# Selected configuration interaction with a rigorous bound on everything left out: 3 electrons in 5 orbitals of ZnF at 3.65 Å

ZnF, with its nuclei 3.65 Å apart along z. We keep 3 electrons in 5 localized ROHF/def2-SVP orbitals of the doublet, and freeze the other 36. Filled in the mean field: 1 = s(Zn). Half filled: 2 = pz(F). Empty: 3 = px(Zn), 4 = py(Zn), 5 = pz(Zn). The exchange integrals (pq|pq) listed below are rounded up, to keep the repulsion positive.

H = Σ h_pq E_pq + ½ Σ (pq|rs) (E_pq E_rs − δ_qr E_ps), where E_pq = a†_p↑ a_q↑ + a†_p↓ a_q↓. It is defined by these rounded integrals, in units of 10 millihartree, with h_pq = h_qp and (pq|rs) = (qp|rs) = (rs|pq). Any others are zero.
h11 = −75, h22 = −112, h33 = −52, h44 = −52, h55 = −53, h12 = 3, h15 = −4
(11|11) = 31, (11|22) = 15, (11|33) = 32, (11|44) = 32, (11|55) = 32, (22|22) = 94, (22|33) = 14, (22|44) = 14, (22|55) = 17, (33|33) = 36, (33|44) = 32, (33|55) = 32, (44|44) = 36, (44|55) = 32, (55|55) = 36
(12|12) = 1, (13|13) = 8, (14|14) = 8, (15|15) = 8, (25|25) = 1, (34|34) = 3, (35|35) = 3, (45|45) = 3
(11|12) = 1, (22|12) = −4, (22|15) = 3, (22|25) = 3, (33|12) = 1, (44|12) = 1, (55|12) = 1

Proved bounds are rounded outwards, and the gaps between them come from the printed numbers. Means, estimates and other approximate numbers below are rounded one at a time, so a list of them can miss its exact total in the last digit, and one that shows as zero may just be small.

Let E be the lowest energy of 3 electrons with total spin 1/2. Diagonalizing H among a few configurations gives an upper bound, and second-order perturbation theory estimates what the others add. The aim is to turn that estimate into a lower bound, without using any matrix element between two of the others. Write n1 = E_11, T12 = E_12 + E_21 and so on.

## A cheap bound that depends only on the occupations

Let δn = n − (2, 1, 0, 0, 0), and let X_pq be δn_p for p = q and T_pq for p < q. Let W = ½ Σ (pq|rs) X_pq X_rs, summed over p ≤ q and r ≤ s. Then H − W is a one-electron operator, which is h plus the mean field's Hartree potential, less its Hartree energy and the self-interaction ½ Σ (pr|rq) E_pq:
H − W = −227 − 26 δn1 − 36 δn2 + δn3 + δn4 + 2.5 δn5 + 2.5 T12 − T15 + 1.5 T25
Completing the square on each T in W leaves a screened repulsion between the δn alone. Rounded, with its diagonal lowered until an exact Cholesky factorization shows that W − W′ is a sum of squares, it is
W′ = 14.5 δn1² + 33.5 δn2² + 17 δn3² + 17 δn4² + 17 δn5² + 19 δn1 δn2 + 31 δn1 δn3 + 31 δn1 δn4 + 31 δn1 δn5 + 18 δn2 δn3 + 18 δn2 δn4 + 21 δn2 δn5 + 31 δn3 δn4 + 31 δn3 δn5 + 31 δn4 δn5
Squaring a_p ± a_q and its adjoint shows that ±T_pq is at most n_p + n_q, at most 4 − n_p − n_q, and so at most 2. Bound each T in H − W by the first of these if the mean field puts fewer than two electrons in p and q, by the second if it puts more, and otherwise by 2. Then H ≥ M, where
M = −233 − 23.5 δn1 − 35 δn2 + δn3 + δn4 + δn5 + W′

From here on, write the occupations in a row, and measure energies from that of the mean-field determinant 21000, which is −202. M is −31 there, so it is a poor bound by itself. But it is positive for most occupations, and only five of the 30 ways to occupy the orbitals with this spin have M ≤ 0:
21000: −31, 12000: −13.5, 11100: −6, 11010: −6, 11001: −6

## Completing the square on the coupling

Let P project on some chosen occupations, with all their spin couplings, and Q on the rest. Take an energy L below the M of all the rest, and let D = Q (M − L) Q and C = Q H P. Then
H − L = (D + C)† D⁻¹ (D + C) + Q (H − M) Q + [P (H − L) P − C† D⁻¹ C].
The first two terms are nonnegative, so E ≥ L whenever the small matrix in brackets is. That matrix is second-order perturbation theory, with M in its denominators in place of the true energies. In each round below, the matrix in brackets was checked to be positive in exact arithmetic, and the upper bound, which is the lowest eigenvalue of PHP rounded up, was checked too. We stop if the two bounds differ by less than 1 millihartree plus 12% of the upper bound's size. Start with P as the occupations just listed.

## Round 1

P has eight states. The upper bound is −0.06, and the highest L that works is −7.11. The lowest eigenvector x of the matrix in brackets has its main weights of about 1.00 on 21000.
For the main occupations outside P, the table shows the length v of the part of Hx that has them, the mean energy H̄ of that part, and how much it lowers the energy of x in perturbation theory and in the bound. The table has up to ten of them, those for which its last column is largest.

| occupations | v | H̄ | M | v²/(H̄ − L) | v²/(M − L) |
| --- | --- | --- | --- | --- | --- |
| 20001 | 0.09 | 86.0 | 34.5 | 0.00 | 0.00 |
| 10002 | 0.00 | 113.0 | 60.5 | 0.00 | 0.00 |
| 02001 | 0.00 | 52.0 | 11.5 | 0.00 | 0.00 |
| 01200 | 8.00 | 50.0 | 20 | 1.12 | 2.36 |
| 01020 | 8.00 | 50.0 | 20 | 1.12 | 2.36 |
| 01002 | 7.96 | 53.0 | 20 | 1.05 | 2.34 |

Summed over everything outside P, with unrounded values, the energy of x is lowered by about 3.29 in perturbation theory and by 7.06 in the bound.
In the table, the difference is largest for 01200, 01020 and 01002, so move those into P.

## Round 2

P has eleven states. The upper bound is −3.23, and the highest L that works is −3.27. The lowest eigenvector x of the matrix in brackets has its main weights of about 0.95 on 21000, 0.02 on 01200, 0.02 on 01020 and 0.02 on 01002.

Summed over everything outside P, with unrounded values, the energy of x is lowered by about 0.01 in perturbation theory and by 0.03 in the bound.
The two bounds are now close, so stop here.

## Result

So −205.27 ≤ E ≤ −205.23 is proved for this Hamiltonian. The window is 0.04 wide (about 0.40 millihartree), against the 3.23 by which the upper bound lies below the mean-field determinant. Diagonalizing in floating point gives E ≈ −205.24, which isn't part of the proof.

# The same method for 6 electrons in 5 orbitals of carbonyl selenide with its C–Se bond stretched to 1.95 Å

Carbonyl selenide (COSe, SMILES O=C=[Se]), with its C–Se bond stretched from 1.67 to 1.95 Å. Bond lengths in Å: O–C 1.15. We keep 6 electrons in 5 localized RHF/def2-SVP orbitals, and freeze the other 42. Filled in the mean field: 1 = σ(C–Se), 2 = s(Se), 3 = π(O–C). Empty: 4 = π*(O–C), 5 = σ*(C–Se). The exchange integrals (pq|pq) listed below are rounded up, to keep the repulsion positive.

H = Σ h_pq E_pq + ½ Σ (pq|rs) (E_pq E_rs − δ_qr E_ps), where E_pq = a†_p↑ a_q↑ + a†_p↓ a_q↓. It is defined by these rounded integrals, in units of 10 millihartree, with h_pq = h_qp and (pq|rs) = (qp|rs) = (rs|pq). Any others are zero.
h11 = −270, h22 = −223, h33 = −233, h44 = −207, h55 = −185, h12 = −18, h15 = −15, h25 = 19, h34 = 11
(11|11) = 63, (11|22) = 31, (11|33) = 34, (11|44) = 46, (11|55) = 46, (22|22) = 50, (22|33) = 17, (22|44) = 24, (22|55) = 40, (33|33) = 65, (33|44) = 50, (33|55) = 25, (44|44) = 53, (44|55) = 34, (55|55) = 44
(12|12) = 2, (13|13) = 2, (14|14) = 5, (15|15) = 11, (24|24) = 2, (25|25) = 7, (34|34) = 14, (35|35) = 1, (45|45) = 3
(11|12) = 2, (11|15) = 11, (11|25) = −8, (11|34) = −9, (22|15) = −6, (22|25) = 2, (22|34) = −3, (33|15) = 8, (33|25) = −3, (33|34) = 11, (44|15) = 11, (44|25) = −5, (44|34) = −2, (55|12) = 1, (55|15) = 1, (55|25) = −3, (55|34) = −6
(12|15) = −1, (12|25) = −3, (13|14) = −2, (13|35) = 1, (13|45) = −1, (14|24) = −1, (14|35) = −1, (14|45) = 3, (15|25) = −1, (15|34) = −3, (25|34) = 1, (35|45) = −1

Let E be the lowest energy of 6 electrons with total spin 0.

## A cheap bound that depends only on the occupations

Let δn = n − (2, 2, 2, 0, 0), and let X_pq be δn_p for p = q and T_pq for p < q. Let W = ½ Σ (pq|rs) X_pq X_rs, summed over p ≤ q and r ≤ s. Then H − W is a one-electron operator, which is h plus the mean field's Hartree potential, less its Hartree energy and the self-interaction ½ Σ (pr|rq) E_pq:
H − W = −994 − 55.5 δn1 − 57.5 δn2 − 42 δn3 − 5.5 δn4 + 4 δn5 − 14 T12 + 4.5 T15 + 2 T25 + 6 T34
Completing the square on each T in W leaves a screened repulsion between the δn alone. Rounded, with its diagonal lowered until an exact Cholesky factorization shows that W − W′ is a sum of squares, it is
W′ = 21 δn1² + 22 δn2² + 21.5 δn3² + 18.5 δn4² + 19.5 δn5² + 37 δn1 δn2 + 29 δn1 δn3 + 31 δn1 δn4 + 40 δn1 δn5 + 27 δn2 δn3 + 32 δn2 δn4 + 39 δn2 δn5 + 39 δn3 δn4 + 29 δn3 δn5 + 32 δn4 δn5
Squaring a_p ± a_q and its adjoint shows that ±T_pq is at most n_p + n_q, at most 4 − n_p − n_q, and so at most 2. Bound each T in H − W by the first of these if the mean field puts fewer than two electrons in p and q, by the second if it puts more, and otherwise by 2. Then H ≥ M, where
M = −1019 − 41.5 δn1 − 43.5 δn2 − 42 δn3 − 5.5 δn4 + 4 δn5 + W′

From here on, write the occupations in a row, and measure energies from that of the mean-field determinant 22200, which is −954. M is −65 there, so it is a poor bound by itself. But it is positive for most occupations, and only seven of the 45 ways to occupy the orbitals with this spin have M ≤ 0:
22200: −65, 22110: −27.5, 22101: −7, 21210: −18.5, 21201: −15, 12210: −20.5, 12201: −19

## Completing the square on the coupling

In each round below, the matrix in brackets was checked to be positive in exact arithmetic, and the upper bound, which is the lowest eigenvalue of PHP rounded up, was checked too. Start with P as the occupations just listed.

## Round 1

P has seven states. The upper bound is −0.11, and the highest L that works is −14.95. The lowest eigenvector x of the matrix in brackets has its main weights of about 0.96 on 22200 and 0.03 on 22110.

| occupations | v | H̄ | M | v²/(H̄ − L) | v²/(M − L) |
| --- | --- | --- | --- | --- | --- |
| 22020 | 17.14 | 106.0 | 12 | 2.43 | 10.90 |
| 21111 | 2.49 | 131.0 | 20.5 | 0.04 | 0.17 |
| 20220 | 1.96 | 193.0 | 45 | 0.02 | 0.06 |
| 20202 | 6.54 | 142.0 | 40 | 0.27 | 0.78 |
| 12111 | 6.62 | 125.4 | 19.5 | 0.31 | 1.27 |
| 11220 | 1.39 | 137.0 | 37 | 0.01 | 0.04 |
| 11202 | 1.85 | 119.0 | 28 | 0.03 | 0.08 |
| 02220 | 4.05 | 128.0 | 41 | 0.11 | 0.29 |
| 02202 | 11.64 | 143.0 | 28 | 0.86 | 3.15 |
| 02112 | 1.67 | 196.0 | 67.5 | 0.01 | 0.03 |

Summed over everything outside P, with unrounded values, the energy of x is lowered by about 4.12 in perturbation theory and by 16.83 in the bound.
In the table, the difference is largest for 22020 and 02202, so move those into P.

## Round 2

P has nine states. The upper bound is −2.93, and the highest L that works is −5.91. The lowest eigenvector x of the matrix in brackets has its main weights of about 0.97 on 22200 and 0.02 on 22020.

| occupations | v | H̄ | M | v²/(H̄ − L) | v²/(M − L) |
| --- | --- | --- | --- | --- | --- |
| 21111 | 1.96 | 131.0 | 20.5 | 0.03 | 0.15 |
| 20220 | 1.97 | 193.0 | 45 | 0.02 | 0.08 |
| 20202 | 6.64 | 142.0 | 40 | 0.30 | 0.96 |
| 12111 | 4.94 | 121.4 | 19.5 | 0.19 | 0.96 |
| 12021 | 1.56 | 176.0 | 60 | 0.01 | 0.04 |
| 11220 | 1.46 | 137.0 | 37 | 0.01 | 0.05 |
| 11202 | 3.85 | 119.0 | 28 | 0.12 | 0.44 |
| 02220 | 4.00 | 128.0 | 41 | 0.12 | 0.34 |
| 02112 | 1.00 | 196.0 | 67.5 | 0.00 | 0.01 |
| 02022 | 2.63 | 239.0 | 109 | 0.03 | 0.06 |

Summed over everything outside P, with unrounded values, the energy of x is lowered by about 0.84 in perturbation theory and by 3.10 in the bound.
In the table, the difference is largest for 20202, 12111, 11202 and 02220, so move those into P.

## Round 3

P has 14 states. The upper bound is −3.68, and the highest L that works is −4.28. The lowest eigenvector x of the matrix in brackets has its main weights of about 0.96 on 22200 and 0.02 on 22020.

| occupations | v | H̄ | M | v²/(H̄ − L) | v²/(M − L) |
| --- | --- | --- | --- | --- | --- |
| 22002 | 0.66 | 183.0 | 75 | 0.00 | 0.01 |
| 21111 | 2.31 | 129.5 | 20.5 | 0.04 | 0.22 |
| 21021 | 0.63 | 181.0 | 58 | 0.00 | 0.01 |
| 20220 | 1.73 | 193.0 | 45 | 0.02 | 0.06 |
| 20022 | 1.62 | 256.0 | 109 | 0.01 | 0.02 |
| 12021 | 2.47 | 176.0 | 60 | 0.03 | 0.09 |
| 11220 | 2.30 | 137.0 | 37 | 0.04 | 0.13 |
| 11022 | 0.71 | 224.0 | 103 | 0.00 | 0.00 |
| 02112 | 1.42 | 196.0 | 67.5 | 0.01 | 0.03 |
| 02022 | 2.98 | 239.0 | 109 | 0.04 | 0.08 |

Summed over everything outside P, with unrounded values, the energy of x is lowered by about 0.19 in perturbation theory and by 0.65 in the bound.
In the table, the difference is largest for 21111, 20220, 12021, 11220 and 02022, so move those into P.

## Round 4

P has 20 states. The upper bound is −3.82, and the highest L that works is −3.94. The lowest eigenvector x of the matrix in brackets has its main weights of about 0.96 on 22200 and 0.02 on 22020.

Summed over everything outside P, with unrounded values, the energy of x is lowered by about 0.04 in perturbation theory and by 0.11 in the bound.
The two bounds are now close, so stop here.

## Result

So −957.94 ≤ E ≤ −957.82 is proved for this Hamiltonian. The window is 0.12 wide (about 1.2 millihartree), against the 3.82 by which the upper bound lies below the mean-field determinant. Diagonalizing in floating point gives E ≈ −957.87, which isn't part of the proof.

# The same method for 6 electrons in 5 orbitals of carbonyl selenide with its C–Se bond stretched to 2.75 Å

Carbonyl selenide (COSe, SMILES O=C=[Se]), with its C–Se bond stretched from 1.67 to 2.75 Å. It lies along z. Bond lengths in Å: O–C 1.15. We keep 6 electrons in 5 localized RHF/def2-SVP orbitals, and freeze the other 42. Filled in the mean field: 1 = sp(C), 2 = s(Se), 3 = πy(O–C). Empty: 4 = πy*(O–C), 5 = pz(Se). The exchange integrals (pq|pq) listed below are rounded up, to keep the repulsion positive.

H = Σ h_pq E_pq + ½ Σ (pq|rs) (E_pq E_rs − δ_qr E_ps), where E_pq = a†_p↑ a_q↑ + a†_p↓ a_q↓. It is defined by these rounded integrals, in units of 10 millihartree, with h_pq = h_qp and (pq|rs) = (qp|rs) = (rs|pq). Any others are zero.
h11 = −242, h22 = −205, h33 = −230, h44 = −204, h55 = −162, h12 = −5, h15 = 12, h25 = −15, h34 = 10
(11|11) = 62, (11|22) = 23, (11|33) = 36, (11|44) = 50, (11|55) = 27, (22|22) = 48, (22|33) = 14, (22|44) = 18, (22|55) = 43, (33|33) = 65, (33|44) = 52, (33|55) = 17, (44|44) = 57, (44|55) = 21, (55|55) = 42
(12|12) = 1, (13|13) = 2, (14|14) = 8, (15|15) = 4, (25|25) = 10, (34|34) = 14, (35|35) = 1, (45|45) = 1
(11|15) = −9, (11|25) = 5, (11|34) = −10, (22|15) = 4, (22|34) = −2, (33|15) = −5, (33|25) = 2, (33|34) = 11, (44|15) = −8, (44|25) = 3, (44|34) = −2, (55|15) = 3, (55|34) = −3
(12|25) = 2, (13|14) = −3, (13|45) = 1, (14|35) = 1, (14|45) = −2, (15|34) = 2, (25|34) = −1

Let E be the lowest energy of 6 electrons with total spin 0.

## A cheap bound that depends only on the occupations

Let δn = n − (2, 2, 2, 0, 0), and let X_pq be δn_p for p = q and T_pq for p < q. Let W = ½ Σ (pq|rs) X_pq X_rs, summed over p ≤ q and r ≤ s. Then H − W is a one-electron operator, which is h plus the mean field's Hartree potential, less its Hartree energy and the self-interaction ½ Σ (pr|rq) E_pq:
H − W = −930 − 38.5 δn1 − 64.5 δn2 − 41 δn3 − 4 δn4 − 17 δn5 − 5 T12 − 5 T15 − T25 + 5 T34
Completing the square on each T in W leaves a screened repulsion between the δn alone. Rounded, with its diagonal lowered until an exact Cholesky factorization shows that W − W′ is a sum of squares, it is
W′ = 17.5 δn1² + 21 δn2² + 21 δn3² + 19 δn4² + 18.5 δn5² + 31 δn1 δn2 + 28 δn1 δn3 + 30 δn1 δn4 + 32 δn1 δn5 + 23 δn2 δn3 + 27 δn2 δn4 + 39 δn2 δn5 + 38 δn3 δn4 + 26 δn3 δn5 + 28 δn4 δn5
Squaring a_p ± a_q and its adjoint shows that ±T_pq is at most n_p + n_q, at most 4 − n_p − n_q, and so at most 2. Bound each T in H − W by the first of these if the mean field puts fewer than two electrons in p and q, by the second if it puts more, and otherwise by 2. Then H ≥ M, where
M = −952 − 33.5 δn1 − 59.5 δn2 − 41 δn3 − 4 δn4 − 17 δn5 + W′

From here on, write the occupations in a row, and measure energies from that of the mean-field determinant 22200, which is −893. M is −59 there, so it is a poor bound by itself. But it is positive for most occupations, and only eight of the 45 ways to occupy the orbitals with this spin have M ≤ 0:
22200: −59, 22110: −20, 22101: −21.5, 21201: −16, 12210: −23, 12201: −38.5, 02211: −1.5, 02202: −10

## Completing the square on the coupling

In each round below, the matrix in brackets was checked to be positive in exact arithmetic, and the upper bound, which is the lowest eigenvalue of PHP rounded up, was checked too. Start with P as the occupations just listed.

## Round 1

P has eight states. The upper bound is −0.23, and the highest L that works is −12.29. The lowest eigenvector x of the matrix in brackets has its main weights of about 0.97 on 22200 and 0.02 on 22110.

| occupations | v | H̄ | M | v²/(H̄ − L) | v²/(M − L) |
| --- | --- | --- | --- | --- | --- |
| 22020 | 16.48 | 104.0 | 23 | 2.34 | 7.70 |
| 22002 | 0.91 | 169.0 | 43 | 0.00 | 0.01 |
| 21111 | 1.98 | 115.0 | 21 | 0.03 | 0.12 |
| 20202 | 9.54 | 100.0 | 28 | 0.81 | 2.26 |
| 20112 | 1.49 | 157.0 | 63 | 0.01 | 0.03 |
| 12111 | 4.82 | 82.3 | 0.5 | 0.25 | 1.82 |
| 12021 | 0.80 | 133.0 | 43.5 | 0.00 | 0.01 |
| 11202 | 0.83 | 83.0 | 1.5 | 0.01 | 0.05 |
| 02220 | 6.97 | 93.0 | 26 | 0.46 | 1.27 |
| 02112 | 0.88 | 171.0 | 29 | 0.00 | 0.02 |

Summed over everything outside P, with unrounded values, the energy of x is lowered by about 3.92 in perturbation theory and by 13.29 in the bound.
In the table, the difference is largest for 22020, 20202 and 12111, so move those into P.

## Round 2

P has twelve states. The upper bound is −3.27, and the highest L that works is −5.61. The lowest eigenvector x of the matrix in brackets has its main weights of about 0.96 on 22200 and 0.02 on 22020.

| occupations | v | H̄ | M | v²/(H̄ − L) | v²/(M − L) |
| --- | --- | --- | --- | --- | --- |
| 22002 | 0.84 | 169.0 | 43 | 0.00 | 0.01 |
| 21111 | 1.79 | 114.4 | 21 | 0.03 | 0.12 |
| 20022 | 2.82 | 204.0 | 102 | 0.04 | 0.07 |
| 12021 | 2.60 | 133.0 | 43.5 | 0.05 | 0.14 |
| 11202 | 1.66 | 83.0 | 1.5 | 0.03 | 0.39 |
| 11112 | 0.32 | 116.4 | 38.5 | 0.00 | 0.00 |
| 02220 | 7.26 | 93.0 | 26 | 0.53 | 1.67 |
| 02112 | 1.48 | 171.0 | 29 | 0.01 | 0.06 |
| 02022 | 1.50 | 204.0 | 72 | 0.01 | 0.03 |
| 00222 | 0.87 | 193.0 | 113 | 0.00 | 0.01 |

Summed over everything outside P, with unrounded values, the energy of x is lowered by about 0.71 in perturbation theory and by 2.51 in the bound.
In the table, the difference is largest for 11202 and 02220, so move those into P.

## Round 3

P has 14 states. The upper bound is −3.84, and the highest L that works is −4.24. The lowest eigenvector x of the matrix in brackets has its main weights of about 0.95 on 22200 and 0.02 on 22020.

Summed over everything outside P, with unrounded values, the energy of x is lowered by about 0.15 in perturbation theory and by 0.44 in the bound.
The two bounds are now close, so stop here.

## Result

So −897.24 ≤ E ≤ −896.84 is proved for this Hamiltonian. The window is 0.40 wide (about 4.0 millihartree), against the 3.84 by which the upper bound lies below the mean-field determinant. Diagonalizing in floating point gives E ≈ −896.97, which isn't part of the proof.

# The same method for 6 electrons in 5 orbitals of carbonyl selenide with its C–Se bond stretched to 4.05 Å

Carbonyl selenide (COSe, SMILES O=C=[Se]), with its C–Se bond stretched from 1.67 to 4.05 Å. It lies along z. Bond lengths in Å: O–C 1.15. We keep 6 electrons in 5 localized RHF/def2-SVP orbitals, and freeze the other 42. Filled in the mean field: 1 = sp(C), 2 = s(Se), 3 = πy(O–C). Empty: 4 = πy*(O–C), 5 = pz(Se). The exchange integrals (pq|pq) listed below are rounded up, to keep the repulsion positive.

H = Σ h_pq E_pq + ½ Σ (pq|rs) (E_pq E_rs − δ_qr E_ps), where E_pq = a†_p↑ a_q↑ + a†_p↓ a_q↓. It is defined by these rounded integrals, in units of 10 millihartree, with h_pq = h_qp and (pq|rs) = (qp|rs) = (rs|pq). Any others are zero.
h11 = −224, h22 = −182, h33 = −222, h44 = −192, h55 = −135, h15 = 3, h25 = −7, h34 = 8
(11|11) = 64, (11|22) = 14, (11|33) = 37, (11|44) = 51, (11|55) = 15, (22|22) = 48, (22|33) = 11, (22|44) = 12, (22|55) = 43, (33|33) = 65, (33|44) = 52, (33|55) = 11, (44|44) = 57, (44|55) = 13, (55|55) = 43
(13|13) = 2, (14|14) = 8, (15|15) = 1, (25|25) = 10, (34|34) = 14
(11|15) = −2, (11|25) = 2, (11|34) = −10, (22|15) = 1, (22|34) = −1, (33|15) = −1, (33|25) = 1, (33|34) = 11, (44|15) = −2, (44|25) = 2, (44|34) = −3, (55|15) = 1, (55|34) = −1
(13|14) = −3

Let E be the lowest energy of 6 electrons with total spin 0.

## A cheap bound that depends only on the occupations

Let δn = n − (2, 2, 2, 0, 0), and let X_pq be δn_p for p = q and T_pq for p < q. Let W = ½ Σ (pq|rs) X_pq X_rs, summed over p ≤ q and r ≤ s. Then H − W is a one-electron operator, which is h plus the mean field's Hartree potential, less its Hartree energy and the self-interaction ½ Σ (pr|rq) E_pq:
H − W = −868 − 31.5 δn1 − 65 δn2 − 36.5 δn3 − 1.5 δn4 − 24 δn5 − 0.5 T15 − T25 + 5.5 T34
Completing the square on each T in W leaves a screened repulsion between the δn alone. Rounded, with its diagonal lowered until an exact Cholesky factorization shows that W − W′ is a sum of squares, it is
W′ = 25.5 δn1² + 23 δn2² + 27 δn3² + 25.5 δn4² + 20.5 δn5² + 15 δn1 δn2 + 43 δn1 δn3 + 44 δn1 δn4 + 16 δn1 δn5 + 13 δn2 δn3 + 14 δn2 δn4 + 42 δn2 δn5 + 52 δn3 δn4 + 13 δn3 δn5 + 15 δn4 δn5
Squaring a_p ± a_q and its adjoint shows that ±T_pq is at most n_p + n_q, at most 4 − n_p − n_q, and so at most 2. Bound each T in H − W by the first of these if the mean field puts fewer than two electrons in p and q, by the second if it puts more, and otherwise by 2. Then H ≥ M, where
M = −882 − 31.5 δn1 − 65 δn2 − 36.5 δn3 − 1.5 δn4 − 24 δn5 + W′

From here on, write the occupations in a row, and measure energies from that of the mean-field determinant 22200, which is −835. M is −47 there, so it is a poor bound by itself. But it is positive for most occupations, and only six of the 45 ways to occupy the orbitals with this spin have M ≤ 0:
22200: −47, 22110: −11.5, 22101: 0, 21201: −4.5, 12210: −10, 12201: −9.5

## Completing the square on the coupling

In each round below, the matrix in brackets was checked to be positive in exact arithmetic, and the upper bound, which is the lowest eigenvalue of PHP rounded up, was checked too. Start with P as the occupations just listed.

## Round 1

P has six states. The upper bound is −0.08, and the highest L that works is −9.93. The lowest eigenvector x of the matrix in brackets has its main weights of about 0.98 on 22200 and 0.02 on 22110.

| occupations | v | H̄ | M | v²/(H̄ − L) | v²/(M − L) |
| --- | --- | --- | --- | --- | --- |
| 22020 | 16.59 | 100.0 | 25 | 2.50 | 7.88 |
| 21021 | 0.26 | 155.0 | 69.5 | 0.00 | 0.00 |
| 20202 | 9.87 | 91.0 | 41 | 0.97 | 1.91 |
| 20112 | 1.38 | 148.0 | 78.5 | 0.01 | 0.02 |
| 12111 | 0.36 | 79.6 | 27 | 0.00 | 0.00 |
| 12021 | 0.44 | 121.0 | 64.5 | 0.00 | 0.00 |
| 11202 | 0.11 | 80.0 | 31 | 0.00 | 0.00 |
| 02220 | 7.33 | 85.0 | 41 | 0.57 | 1.05 |
| 02202 | 0.81 | 153.0 | 88 | 0.00 | 0.01 |
| 01221 | 0.15 | 139.0 | 83.5 | 0.00 | 0.00 |

Summed over everything outside P, with unrounded values, the energy of x is lowered by about 4.05 in perturbation theory and by 10.88 in the bound.
In the table, the difference is largest for 22020, so move that into P.

## Round 2

P has seven states. The upper bound is −2.14, and the highest L that works is −5.46. The lowest eigenvector x of the matrix in brackets has its main weights of about 0.98 on 22200 and 0.02 on 22020.

| occupations | v | H̄ | M | v²/(H̄ − L) | v²/(M − L) |
| --- | --- | --- | --- | --- | --- |
| 20202 | 9.87 | 91.0 | 41 | 1.01 | 2.10 |
| 20112 | 0.34 | 148.0 | 78.5 | 0.00 | 0.00 |
| 20022 | 1.36 | 195.0 | 117 | 0.01 | 0.02 |
| 12111 | 0.39 | 79.6 | 27 | 0.00 | 0.00 |
| 12021 | 0.30 | 121.0 | 64.5 | 0.00 | 0.00 |
| 11202 | 0.12 | 80.0 | 31 | 0.00 | 0.00 |
| 02220 | 7.50 | 85.0 | 41 | 0.62 | 1.21 |
| 02202 | 0.79 | 153.0 | 88 | 0.00 | 0.01 |
| 02022 | 0.14 | 217.0 | 164 | 0.00 | 0.00 |
| 01221 | 0.15 | 139.0 | 83.5 | 0.00 | 0.00 |

Summed over everything outside P, with unrounded values, the energy of x is lowered by about 1.65 in perturbation theory and by 3.34 in the bound.
In the table, the difference is largest for 20202 and 02220, so move those into P.

## Round 3

P has nine states. The upper bound is −3.78, and the highest L that works is −3.90. The lowest eigenvector x of the matrix in brackets has its main weights of about 0.96 on 22200 and 0.02 on 22020.

Summed over everything outside P, with unrounded values, the energy of x is lowered by about 0.07 in perturbation theory and by 0.11 in the bound.
The two bounds are now close, so stop here.

## Result

So −838.90 ≤ E ≤ −838.78 is proved for this Hamiltonian. The window is 0.12 wide (about 1.2 millihartree), against the 3.78 by which the upper bound lies below the mean-field determinant. Diagonalizing in floating point gives E ≈ −838.85, which isn't part of the proof.